Does a stack of three dielectric layers reflect at every angle up to 90°?

An infinite stack of period 1 has thicknesses d = 0.3, 0.2 and 0.5 and permittivities ε = 20, 5 and 12.5. Let ν be the period over the vacuum wavelength, and λ = (2πν)². Light that has angle θ in vacuum obeys −(p u′)′ = λ w u, with p = 1 and w = ε − sin²θ for TE waves, or p = 1/ε and w = 1 − sin²θ/ε for TM waves. The first gap runs from ν₁ to ν₂. Is any frequency in it for both polarizations and all θ ≤ 90°?

Bounds are rounded outwards (lower ones down, upper ones up). Percentages come from the printed numbers.

As θ grows w falls, so by min–max every edge rises, and only ν₂ at 0° and ν₁ at 90° matter. At 0° the two polarizations have the same bands, so start there with TE. The edges are the two lowest antiperiodic eigenvalues λⱼ = 1/xⱼ, and by Hadamard's theorem the period's transfer matrix has (2 + tr T)/4 = Π(1 − λxⱼ). A layer with r = d/p, m = wd and φ² = λrm multiplies (u, pu′) by [[cos φ, r sin φ/φ], [−λm sin φ/φ, cos φ]]. The running product T is a power series with exact rational coefficients, shown here cut short and rounded:

through layer | r | m | T₁₁ | T₁₂ | T₂₁ | T₂₂
1 | 0.3 | 6 | 1 − 0.9λ + 0.135λ² | 0.3 − 0.09λ | −6λ + 1.8λ² | 1 − 0.9λ + 0.135λ²
2 | 0.2 | 1 | 1 − 2.2λ + 0.62667λ² | 0.5 − 0.30667λ | −7λ + 3.3333λ² | 1 − 1.3λ + 0.32667λ²
3 | 0.5 | 6.25 | 1 − 7.2625λ + 7.9607λ² | 1 − 1.9983λ | −13.25λ + 31.276λ² | 1 − 5.9875λ + 6.3091λ²

The full, unrounded product has
(2 + tr T)/4 ≈ 1 − 3.3125 λ + 3.567435 λ² − 1.520382 λ³ + 0.3454541 λ⁴ − 0.04871288 λ⁵ + …

The xⱼ are the Green's operator's eigenvalues, all positive, and Newton's identities give its traces sₙ = Σ xⱼⁿ:
s₁ = Σr Σm/4 = 1×13.25/4 = 3.3125
s₂ ≈ 3.3125 s₁ − 3.567435 × 2 ≈ 3.837786
s₃ ≈ 3.3125 s₂ − 3.567435 s₁ + 1.520382 × 3 ≈ 5.456684
s₄ ≈ 3.3125 s₃ − 3.567435 s₂ + 1.520382 s₁ − 0.3454541 × 4 ≈ 8.038663
s₅ ≈ 3.3125 s₄ − 3.567435 s₃ + 1.520382 s₂ − 0.3454541 s₁ + 0.04871288 × 5 ≈ 12.09585

Since x₁ ≤ s₁, ν₁ ≥ 0.0874 (Lyapunov, Krein). The ratio sₙ/sₙ₋₁ bounds x₁ from below, being a weighted mean of the xⱼ. Likewise the roots of (s₃ − xs₂)(s₅ − xs₄) = (s₄ − xs₃)² are Ritz values, and bound x₁ and x₂ from below. From these s₂ to s₅, x² − 2.37786x + 1.28631 ≈ 0, so x₁ ≥ 1.5456 and x₂ ≥ 0.832. Each leaves less of s₅ for the other: x₁⁵ + x₂⁵ ≤ s₅, with x₂ ≤ x₁, gives x₁ ≤ 1.6354 and x₂ ≤ 1.27. The exact traces confirm all four. Without rounding, in terms of ν = 1/(2π√x), and ending at other traces, against a true gap of about 0.024982 (uncertified, from the roots of 2 + tr T):

last trace | ν₁ | ν₂ | share of the gap proved
1 | ≥ 0.0874 | ≥ 0.123 | none
2 | [0.113, 0.148] | ≥ 0.135 | none
3 | [0.119, 0.134] | ≥ 0.135 | 4.00%
4 | [0.1226, 0.1308] | [0.137, 0.342] | 24.8%
5 | [0.1244, 0.1281] | [0.141, 0.175] | 51.6%
6 | [0.12570, 0.12626] | [0.1479, 0.1538] | 86.6%
7 | [0.125910, 0.125966] | [0.15044, 0.15128] | 98.0%
8 | [0.1259314, 0.1259366] | [0.15085, 0.15097] | 99.7%
9 | [0.1259333, 0.1259339] | [0.150906, 0.150922] | 99.96%

For TM at 90°:

through layer | r | m | T₁₁ | T₁₂ | T₂₁ | T₂₂
1 | 6 | 0.285 | 1 − 0.855λ + 0.12184λ² | 6 − 1.71λ | −0.285λ + 0.081225λ² | 1 − 0.855λ + 0.12184λ²
2 | 1 | 0.16 | 1 − 1.22λ + 0.28013λ² | 7 − 3.0717λ | −0.445λ + 0.24509λ² | 1 − 1.895λ + 0.49050λ²
3 | 6.25 | 0.46 | 1 − 5.4388λ + 5.2428λ² | 13.25 − 27.973λ | −0.905λ + 1.6664λ² | 1 − 6.5525λ + 6.5149λ²

The full, unrounded product has
(2 + tr T)/4 ≈ 1 − 2.9978125 λ + 2.93941 λ² − 1.14421 λ³ + 0.237774 λ⁴ − 0.0306838 λ⁵ + …

s₁ = Σr Σm/4 = 13.25×0.905/4 = 2.9978125
s₂ ≈ 2.9978125 s₁ − 2.93941 × 2 ≈ 3.10806
s₃ ≈ 2.9978125 s₂ − 2.93941 s₁ + 1.14421 × 3 ≈ 3.93821
s₄ ≈ 2.9978125 s₃ − 2.93941 s₂ + 1.14421 s₁ − 0.237774 × 4 ≈ 5.14918
s₅ ≈ 2.9978125 s₄ − 2.93941 s₃ + 1.14421 s₂ − 0.237774 s₁ + 0.0306838 × 5 ≈ 6.85715

From these s₂ to s₅, x² − 2.0909x + 0.99268 ≈ 0, so x₁ ≥ 1.3621 and x₂ ≥ 0.728. Then x₁ ≤ 1.4609 and x₂ ≤ 1.17. The exact traces confirm all four. Without rounding, in terms of ν = 1/(2π√x), and ending at other traces, against a true gap of about 0.023091:

last trace | ν₁ | ν₂ | share of the gap proved
1 | ≥ 0.0919 | ≥ 0.129 | none
2 | [0.119, 0.157] | ≥ 0.142 | none
3 | [0.126, 0.142] | ≥ 0.142 | none
4 | [0.1296, 0.1389] | [0.144, 0.381] | 22.1%
5 | [0.1316, 0.1364] | [0.147, 0.187] | 45.9%
6 | [0.13336, 0.13423] | [0.1535, 0.1603] | 83.5%
7 | [0.133696, 0.133787] | [0.15628, 0.15726] | 97.4%
8 | [0.1337316, 0.1337402] | [0.15675, 0.15689] | 99.6%
9 | [0.1337349, 0.1337358] | [0.156817, 0.156834] | 99.96%

So ν₁ at 90° lies in [0.1337349, 0.1337358] for TM, and nine traces likewise put it in [0.13009, 0.13010] for TE, against [0.150906, 0.150922] for ν₂ at 0°. Hence 0.1337358 < ν < 0.150906 is in the gap throughout, which is 69% of the gap proved at 0°.